The 4pσ level of LiHe⁴⁺ at R = 5 bohr

An electron in ℝ³ has H = −½Δ − 3/r_A − 2/r_B in atomic units, with A and B fixed 5 apart. In ξ = (r_A+r_B)/5 and η = (r_B−r_A)/5, 4pσ has axial angular momentum m = 0, 2 nodes in ξ and one node in η. We enclose the 4pσ eigenvalue E.

Bounds are rounded outwards (lower ones down, upper ones up). Gaps and percentages come from the printed numbers, unless stated otherwise.

At R = 0 the level is the 4p state of charge 5, at −25/32. 3sσ and 4pσ never cross, so at large R they end at −1/2 (n = 3 on A) and −9/32 (n = 4 on A), 4pσ with parabolic numbers n₁ = 2, n₂ = 1.

With E = −(2/25)p², 2r_Ar_B(H−E) splits into
X = −∂(ξ²−1)∂ + p²(ξ²−1) − 25ξ on ξ > 1 and Y = −∂(1−η²)∂ + p²(1−η²) − 5η on |η| < 1.
Let α be X's third eigenvalue, and β Y's second. Both grow with p, and they cancel at the p of 4pσ. So any p and λ with α ≥ λ ≥ −β prove E ≥ −(2/25)p², and the reverse inequalities prove the reverse.

For a lower bound take p = 2.71 and λ = −7.2, and put ν = 25/2p = 1250/271 and x = 5.42(ξ−1). Expand in Laguerre functions, f = e^(−x/2) Σ cₖLₖ(x). X is the diagonal 10.84(k+1/2) − ν(ν−1) − 25, plus D†D with D = x d/dx + x/2 − 979/271. D†D is a sum of squares that link neighbouring k. Dropping the squares that reach k ≥ 4 can only lower X + 7.2. It leaves a diagonal tail ≥ 14.3 and this form, exact in the proof and rounded here:
−29.04c₀² − 18.20c₁² − 7.363c₂² + 3.477c₃² + (3.613c₀ + c₁)² + (2.613c₁ + 2c₂)² + (1.613c₂ + 3c₃)².
Gaussian elimination, here and below on the exact form, gives the pivots −16.0 (c₀), −9.56 (c₁), 2.09 (c₂), 1.29 (c₃). Each negative one counts an eigenvalue under λ, and with 2 negative pivots, α ≥ −7.2.

On series Σ (2l+1)uₗPₗ(η) of Legendre polynomials, Y − 7.2 has the form Σ [(2l+1)(l²+l−12.2)uₗ² + 5(l+1)(uₗ−uₗ₊₁)² + 7.3441(l+1)(l+2)(uₗ−uₗ₊₂)²/(2l+3)]. Dropping the squares that reach l ≥ 5 leaves a tail ≥ 17.8 and this symmetric 5×5 band matrix:
l | diagonal | to l+1 | to l+2 | pivot
0 | −2.304 | −5 | −4.896 | −2.30
1 | −6.787 | −10 | −8.813 | 4.06
2 | 11.49 | −15 | −12.59 | 21.8
3 | 42.41 | −20 | – | 14.8
4 | 102.8 | – | – | 42.9
With one negative pivot, β ≥ 7.2 and E ≥ −(2/25)(2.71)² ≥ −0.588.

For an upper bound keep every square, but set the coefficients with k ≥ 4 or l ≥ 5 to zero, which can only raise α and β. At p = 2.68, λ = −7.5 and ν = 625/134, X + 7.5 gives
−29.23c₀² − 18.51c₁² − 7.790c₂² + 2.930c₃² + (3.664c₀ + c₁)² + (2.664c₁ + 2c₂)² + (1.664c₂ + 3c₃)² + (0.6642c₃)²,
with pivots −15.8 (c₀), −9.56 (c₁), 1.95 (c₂), −0.425 (c₃), so α < −7.5. Y − 7.5 gives Σ [(2l+1)(l²+l−12.5)uₗ² + 5(l+1)(uₗ−uₗ₊₁)² + 7.1824(l+1)(l+2)(uₗ−uₗ₊₂)²/(2l+3)]:
l | diagonal | to l+1 | to l+2 | pivot
0 | −2.712 | −5 | −4.788 | −2.71
1 | −7.881 | −10 | −8.619 | 1.34
2 | 9.601 | −15 | −12.31 | 17.0
3 | 56.08 | −20 | – | −29.3
4 | 144.4 | – | – | 181
With 2 negative pivots, β < 7.5 and E < −0.574.

Keeping N Laguerre and L Legendre terms, and tuning p, gives these bounds on E. The spreads are the distances between the two bounds on α, and on β, at the true p.
N | L | α spread | β spread | lower | upper | gap/(−E) | time
0 | 0 | – | – | −1.06 | none | – | 7 ms
4 | 3 | 0.05 | 2 | −0.620 | −0.571 | 8.5% | 8 ms
4 | 5 | 0.05 | 0.2 | −0.5826 | −0.5783 | 0.74% | 7 ms
5 | 7 | 0.0001 | 0.001 | −0.579037 | −0.579012 | 0.0043% | 7 ms
5 | 9 | 0.0001 | 2×10⁻⁶ | −0.5790157 | −0.5790135 | 0.00038% | 7 ms
6 | 9 | 2×10⁻⁶ | 2×10⁻⁶ | −0.579014659 | −0.579014582 | 1.3×10⁻⁵% | 6 ms
8 | 11 | 4×10⁻⁹ | 1×10⁻⁹ | −0.579014601055 | −0.579014600957 | 1.7×10⁻⁸% | 10 ms
The first row, with no squares, solves 10p + 12.5/p − 156.25/p² = 28. With long cuts but one whole group of squares omitted, the bound is −0.774 without 5(1−η) (34% too low), −0.717 without D†D (24% too low) and −0.704 without p²(1−η²) (22% too low).

Uncertified, the eigenfunctions of X and Y for 4pσ have ⟨ξ⟩ = 1.907, ⟨ξ²⟩ = 4.337, ⟨η⟩ = −0.342 and ⟨η²⟩ = 0.412. So ⟨1/r_A⟩ = (2/5)(1.907 − 0.342)/(4.337 − 0.412) = 0.159, ⟨1/r_B⟩ = (2/5)(1.907 + 0.342)/(4.337 − 0.412) = 0.229. Their unrounded values give ⟨−½Δ⟩ = 0.358 and, by the virial theorem, dE/dR = 0.044.

Going through the united atom's n = 4 shell, cuts that reach a gap of 0.01% before rounding give:
level | ξ, η nodes | p | N | L | E
4sσ | 3, 0 | 2.4 | 5 | 7 | [−0.47337, −0.47333]
4pσ | 2, 1 | 2.7 | 5 | 7 | [−0.57904, −0.57901]
4pπ | 2, 0 | 2.5 | 5 | 6 | [−0.50611, −0.50607]
4dσ | 1, 2 | 3.3 | 4 | 8 | [−0.86478, −0.86469]
4dπ | 1, 1 | 2.9 | 4 | 7 | [−0.64995, −0.64993]
4dδ | 1, 0 | 2.6 | 4 | 6 | [−0.54954, −0.54952]
4fσ | 0, 3 | 3.8 | 3 | 10 | [−1.1617, −1.1616]
4fπ | 0, 2 | 3.3 | 3 | 8 | [−0.87293, −0.87288]
4fδ | 0, 1 | 3.0 | 3 | 7 | [−0.69775, −0.69773]
4fφ | 0, 0 | 2.7 | 3 | 5 | [−0.59667, −0.59662]
This proves 4fσ < 4fπ < 4dσ < 4fδ < 4dπ < 4fφ < 4pσ < 4dδ < 4pπ < 4sσ.